A particle in a polyomino of 18 squares

· A · · · ·
B C D · E ·
F G H I J K
L M N O P ·
· Q R · · ·

A to R are unit squares. Bound the lowest eigenvalue λ of the continuum −∇² in the lettered region, with ψ = 0 on its walls. How is the kinetic energy shared between the directions?

Bounds, including the ranges in percent, are rounded outwards (lower ones down, upper ones up). Gaps and those ranges come from the printed bounds.

Enlarging the region lowers λ, so the enclosing 6×5 box gives λ ≥ π²(1/36 + 1/25) ≥ 0.6689. Rounding it into a disc of the same area 18 also lowers it (Faber–Krahn), so λ ≥ 2.4048²π/18 ≥ 1.009. Along a wall-to-wall chord of length ℓ, the kinetic energy is at least π²/ℓ² per unit probability. Summed over the axis-parallel chords through a point, 1/ℓ² is 1/36 + 1/25 = 61/900 in G; 1/25 + 1/25 = 2/25 in M; 1/36 + 1/16 = 13/144 in H; 1/25 + 1/16 = 41/400 in N; 1/36 + 1/9 = 5/36 in F and J; 1/25 + 1/9 = 34/225 in C, L and P; and no less in A, B, D, E, I, K, O, Q and R. So λ ≥ 61π²/900 ≥ 0.6689.

The inscribed 3×3 rectangle BCDFGHLMN gives λ ≤ 2π²/9 ≤ 2.194. A better trial state mixes the normalized ground states of three rectangles, each extended by zero: u₁ on BCDFGHLMN (3×3, level 2.194), u₂ on FGHIJLMNOP (5×2, level 2.863) and u₃ on CDGHMNQR (2×4, level 3.085). Where they overlap, (∫uᵢuⱼ, ∫∇uᵢ·∇uⱼ) is (0.593, 0.886) for u₁u₂; (0.722, 1.24) for u₁u₃; (0.626, 0.634) for u₂u₃. These are rounded to the safe side, and ψ = 5u₁ + 3u₂ + 2u₃ has ∫ψ² ≥ 77.742 and ∫|∇ψ|² ≤ 151.945, so λ ≤ 1.955.

Hersch's method gives each shared edge its own number p, and adds p∫ψ² over that edge to the energy on one side and −p∫ψ² on the other, which changes nothing in total. Each square then separates into intervals with these Robin coefficients at their ends (∞ at walls), and λ is at least the lowest square's level. The table gives each interval's two coefficients and its ground state, with rounded constants and coordinates measured within the square, and adds up the exact levels, each rounded down.

square | x ends: ground state | y ends: ground state | level ≥
A | (∞, ∞): sin(πx) | (−2.91, ∞): sinh(2.89(1−y)) | 9.869 − 8.365 = 1.504
B | (∞, −0.93): sin(0.455x) | (−0.54, ∞): sin(1.12(1−y)) | 0.207 + 1.259 = 1.466
C | (0.93, 0.4): cos(1.07x − 0.71) | (−0.6, 2.91): sin(0.562(1−y) + 0.19) | 1.148 + 0.315 = 1.463
D | (−0.4, ∞): sin(1.26(1−x)) | (−1.04, ∞): sinh(0.348(1−y)) | 1.598 − 0.121 = 1.477
E | (∞, ∞): sin(πx) | (−2.91, ∞): sinh(2.89(1−y)) | 9.869 − 8.365 = 1.504
F | (∞, −0.74): sin(0.861x) | (0.25, 0.54): cos(0.851y − 0.29) | 0.740 + 0.724 = 1.464
G | (0.74, 0.13): cos(0.860x − 0.71) | (0.2, 0.6): cos(0.848y − 0.23) | 0.740 + 0.718 = 1.458
H | (−0.13, 1.04): cos(0.767x + 0.17) | (0.09, 1.04): cos(0.935y − 0.096) | 0.588 + 0.873 = 1.461
I | (−1.04, 0.86): cosh(1.07(1−x) + 1.1) | (0.07, ∞): sin(1.61(1−y)) | −1.139 + 2.605 = 1.466
J | (−0.86, 2.91): sinh(0.520(1−x) + 0.18) | (0.23, 2.91): sin(1.32(1−y) + 0.43) | −0.271 + 1.737 = 1.466
K | (−2.91, ∞): sinh(2.89(1−x)) | (∞, ∞): sin(πy) | −8.365 + 9.869 = 1.504
L | (∞, −1.15): sinh(0.681x) | (∞, −0.25): sin(1.39y) | −0.464 + 1.941 = 1.477
M | (1.15, 0.03): cos(0.926x − 0.89) | (1.29, −0.2): sin(0.777y + 0.54) | 0.856 + 0.603 = 1.459
N | (−0.03, 0.96): cos(0.825x + 0.036) | (1.33, −0.09): sin(0.883y + 0.59) | 0.680 + 0.779 = 1.459
O | (−0.96, 1.16): sinh(0.927(1−x) + 1.1) | (∞, −0.07): sin(1.52y) | −0.860 + 2.325 = 1.465
P | (−1.16, ∞): sinh(0.704(1−x)) | (∞, −0.23): sin(1.41y) | −0.496 + 1.985 = 1.489
Q | (∞, −0.03): sin(1.55x) | (∞, −1.29): sinh(0.960y) | 2.407 − 0.923 = 1.484
R | (0.03, ∞): sin(1.59(1−x)) | (∞, −1.33): sinh(1.03y) | 2.527 − 1.058 = 1.469

Hence λ ≥ 1.458, set by G. Subdividing tightens this. Each row below uses the optimal p on its grid for the lower bound, and Rayleigh–Ritz with piecewise biquadratic functions for the upper one. Graded parts grow as 1:3:5:… from both ends.

parts per side | numbers p | functions | lower | upper | gap/upper | time
1 | 24 | 49 | 1.463 | 1.601 | 8.6% | 8 ms
2 equal | 120 | 241 | 1.512 | 1.586 | 4.7% | 20 ms
4 equal | 528 | 1057 | 1.545 | 1.580 | 2.2% | 50 ms
8 equal | 2208 | 4417 | 1.562 | 1.578 | 1.0% | 0.2 s
8 graded | 2208 | 4417 | 1.5682 | 1.5762 | 0.51% | 0.2 s
16 graded | 9024 | 18049 | 1.5736 | 1.5760 | 0.15% | 1.0 s

The certificate's 1.458 closes 79% of the gap between Faber–Krahn's 1.009 and the upper bound 1.5760.

Let T be the ground state's kinetic energy along the x axis. Multiplying that term by t is the same as dividing lengths along the axis by √t, and the new level is at most 1.5760 + (t − 1)T.

t | lower | upper | hence
0.25 | 0.8910 | 0.8932 | T ≤ 0.914
0.64 | 1.2817 | 1.2849 | T ≤ 0.818
0.81 | 1.4246 | 1.4282 | T ≤ 0.797
1.21 | 1.7232 | 1.7274 | T ≥ 0.700
1.44 | 1.8771 | 1.8817 | T ≥ 0.684
4 | 3.1970 | 3.2041 | T ≥ 0.540

With 1.5736 ≤ λ ≤ 1.5760, T is 44% to 51% of λ along x (the best trial state has 47.5%).